Weighted clusters for the spin-1 XY model on the diamond lattice, Δ = 0

Spins 1 sit on the infinite diamond lattice. Its 3D cell has two sites (A1, A2), and A2(1,0,0) is A2 shifted by (1,0,0) cells. Each cell's four bonds are equivalent, with J = 1: A1–A2, A1–A2(1,0,0), A1–A2(0,1,0), A1–A2(0,0,−1).
H = Σ J (SˣᵢSˣⱼ + SʸᵢSʸⱼ + Δ SᶻᵢSᶻⱼ) counts each bond once, with Δ = 0 and ħ = 1. Bound the ground-state energy per site, e.

Bounds are rounded outwards (lower ones down, upper ones up), and the levels in the term-by-term sum down. Gaps and percentages come from the printed numbers.

Let t be the mean of ⟨SˣSˣ + SʸSʸ⟩ over the bonds and z that of ⟨SᶻSᶻ⟩ over the bonds. Then e = 2t. One bond splits by its total Sᶻ, with levels ±√2, 0, −1, 1, 0. Term by term, e ≥ −2 × 1.4143 = −2.8286.

Any state bounds e from above. These repeat a unit along the given cell vectors, perhaps with commuting or disjoint gates on top, so that interval arithmetic can evaluate them on the infinite lattice.
optimized unit | repeated by | e ≤
two unentangled spins | (1,0,0) (0,1,0) (0,0,1) | −2 + 10⁻⁶
two spins with 4 commuting gates exp(−iθSᶻSᶻ), one a bond, in local axes | (1,0,0) (0,1,0) (0,0,1) | −2.0700
one 10-site cluster | (1,0,2) (1,−1,−1) (0,2,1) | −2.0414
one 10-site cluster joined by two 3-site and two 2-site gates | (1,0,2) (1,−1,−1) (0,2,1) | −2.0646

For Anderson's cluster bound, spread one cell's total couplings, 4 for t and 0 for z, over the matching terms in a cluster, to make an operator W. Averaged over its symmetry copies, ⟨W⟩ = 2e in the ground state, so e ≥ λ/2 for its lowest eigenvalue λ. The weights can be tuned, and other terms added with weights that cancel over equivalent places, since neither changes that average. These are four of 9 clusters tried with tuned weights, each the best trade-off of bound and simplicity in its size range:
I, A1 with its four neighbours: A1, A2, A2(1,0,0), A2(0,1,0), A2(0,0,−1)
II, a hexagon: A1, A2, A1(−1,0,0), A2(−1,1,0), A1(−1,1,0), A2(0,1,0)
III, A1 with three of its four neighbours and three further sites: A1, A2(1,0,0), A2(0,1,0), A2(0,0,−1), A1(1,0,0), A1(0,1,0), A1(0,0,−1)
IV, a bond with its six neighbours: A1, A2, A1(−1,0,0), A1(0,−1,0), A1(0,0,1), A2(1,0,0), A2(0,1,0), A2(0,0,−1)

The table has certified lower bounds on e, with the number of free weights in brackets. The gap is from a row's best bound to the best trial state's energy, relative to that energy's magnitude, 2.0700.
cluster | sites | bonds | equal weights | tuned weights | added one- and two-site terms | added three-site terms | gap | seconds
I | 5 | 4 | −2.2361 | none free | −2.2301 (1) | none free | 7.7% | 0.6
II | 6 | 6 | −2.2810 | none free | none free | none free | 10% | 0.3
III | 7 | 6 | −2.2862 | −2.2248 (2) | −2.1879 (11) | −2.1878 (37) | 5.7% | 3
IV | 8 | 7 | −2.1930 | −2.1585 (2) | −2.1580 (7) | not run | 4.3% | 3
On IV, tuned weights close 28% of the gap from −2.1930 and added one- and two-site terms 0.41%. The 5 sites of I beat the 6 of II by 0.0509.

Number the sites of IV from 1 to 8. Each row's terms share its weight evenly.
for | terms | equal weight | mean in a ground state of that W | tuned weight
t | 1–2 | 4/7 | −0.966 | 2.8
t | 1–6, 1–7, 1–8, 2–3, 2–4, 2–5 | 24/7 | −1.118 | 1.2
z | 1–2 | 0 | −0.063 | −1.9
z | 1–6, 1–7, 1–8, 2–3, 2–4, 2–5 | 0 | −0.130 | 1.9
Equal weights let t be −1.118 on 1–6 but −0.966 on the equivalent 1–2. Tuning gives these two terms the weights 0.20 and 2.8, and both means become −1.079 in a mixture of the tuned W's lowest states. For total Sᶻ = 0, 1, 2, 3, 4, W's lowest levels are −4.3176, −4.3164, −4.3120, −4.3009, −4.2721, and no other sector goes below the least of them. With these rounded weights, interval Cholesky factorization proves W ≥ −4.3177, so e ≥ −2.1589. The table's −2.1585 comes from a separate certificate, with the weights tuned to seven decimals.

The best lower bound is the table's entry for IV with added one- and two-site terms, whose certificate isn't printed. So −2.1580 ≤ e ≤ −2.0700, which is 0.0700 to 0.1580 below the unentangled state's −2. Quantum Monte Carlo on 1024 sites at temperature 1/20 gives an uncertified −2.0825 ± 0.0006, 86% of the way from the lower bound to the upper.
uncertified mean | optimum of cluster IV | best trial state | difference × coefficient in e
t | −1.0790 | −1.0350 | 0.0880
z | −0.0965 | −0.0686 | 0.0000
The last column adds up to 0.0880, which is cluster IV's gap.

Retuning cluster III, without added terms, at other values of Δ gives these bounds, beside its uncertified means:
Δ | e ≥ | t | z
−0.6 | −2.0731 | −1.10 | −0.11
−0.4 | −2.1181 | −1.11 | −0.12
−0.2 | −2.1686 | −1.11 | −0.13
0.2 | −2.2871 | −1.11 | −0.16
0.4 | −2.3559 | −1.11 | −0.18
0.8 | −2.5197 | −1.06 | −0.25
Used as a trial state at another Δ, the original ground state has energy e + (2z)(Δ), which can't be below that row's bound. Since e ≤ −2.0700, Δ = 0.8 gives z ≥ (−2.5197 + 2.0700)/1.6 ≥ −0.282 and Δ = −0.6 gives z ≤ (−2.0731 + 2.0700)/(−1.2) ≤ 0.003.